The octupole polarizability of a quartic sombrero well, in three dimensions

One particle moves in the 3D continuum with H = −½∇² + V and V = −3r + 9r⁴/8. The positive function ψ = exp(−r³/2) solves Hψ = Eψ with E = 0, and so is the ground state. For W = r³ P₃(cos θ), bound α = 2⟨Wψ|(H − E)⁻¹|Wψ⟩/⟨ψ|ψ⟩ from both sides, using only averages in ψ. Bounds are rounded outwards. Widths are taken from the printed bounds; other table entries, intermediate steps and diagnostics use unrounded values.

As an exception, percentages come from the printed numbers.

The density ψ² has ⟨r⁴⟩ ≈ 1.19064, ⟨r⁵⟩ ≈ 1.50458, ⟨r⁶⟩ ≈ 2.00000, ⟨r⁷⟩ ≈ 2.77816 and ⟨r⁸⟩ ≈ 4.01220. With u = rψ′/ψ, ⟨u²r⁴⟩ ≈ 20.8362, ⟨u²r⁵⟩ ≈ 33.1007 and ⟨u²r⁶⟩ ≈ 54.0000, and by parts ⟨2urᵏ⟩ = −(k + 3)⟨rᵏ⟩. The angular factor Y = P₃(cos θ) has mean square 1/7, and −r²∇²Y = 12Y.

For a trial response Fψ, the energy above E is ½⟨|∇F|²⟩, so Hylleraas's principle reads α ≥ ⟨4FW − |∇F|²⟩. With F = f(r)Y this is (1/7)⟨4fr³ − f′² − 12f²/r²⟩. The best multiple of r³ gives Kirkwood's α ≥ (1/7)×4.0000²/25.003 ≈ 0.09141. Adding r⁴ gives the matrix [25.0034, 36.1098; 36.1098, 56.0000] and source v = (4.00000, 5.55632), so f = 0.2427 r³ − 0.05726 r⁴ and α ≥ (1/7)×0.652535 ≈ 0.093219.

From above, take any flow J that carries the induced charge, −∇·(ψ²J) = 2ψ²W. Then ⟨4FW − |∇F|²⟩ = ⟨|J|² − |J − ∇F|²⟩, so α ≤ ⟨|J|²⟩ (Thomson's principle), with no need for a gap. For J = aY r̂ + br∇Y, any a(r) fixes 12b = 2r⁴ + ra′ + (2 + 2u)a, and α ≤ (1/7)⟨a² + 12b²⟩. A purely angular flow gives α ≤ (1/21)⟨r⁸⟩ ≈ 0.1911. For a = cr², the bound is (1/84)[16.0488 − 2×20.0000c + Bc²], with B = 4×20.8362 − 28×1.19064 ≈ 50.0069. At c ≈ 0.3999 it is α ≤ 0.09584. Two terms have B = [50.0069, 72.2196; 72.2196, 110.000] and the source 5v, so a = 0.6792 r² − 0.1934 r³ and α ≤ 0.093295.

With n terms on each side (powers 3, 4, 5, 6, … in f, and one lower in a):
n | ms | α ≥ | α ≤ | width/α
1 | 1 | 0.0914 | 0.0959 | 4.8%
2 | 2 | 0.093219 | 0.093295 | 0.082%
3 | 3 | 0.09323709 | 0.09323770 | 0.00065%
4 | 5 | 0.09323722 | 0.09323759 | 0.00040%
6 | 14 | 0.0932373898 | 0.0932373959 | 6.5×10⁻⁶%

Before rounding, the width is exactly ⟨|J − ∇F|²⟩. The flow accounts for 59% of it at n = 1 and 76% at n = 2. Kirkwood's value, 0.0914160, is 2.0% too low. Read backwards with the last row, Unsöld's α ≤ 2⟨W²⟩/Δ limits the gap Δ from E to this channel's spectrum to at most 6.129.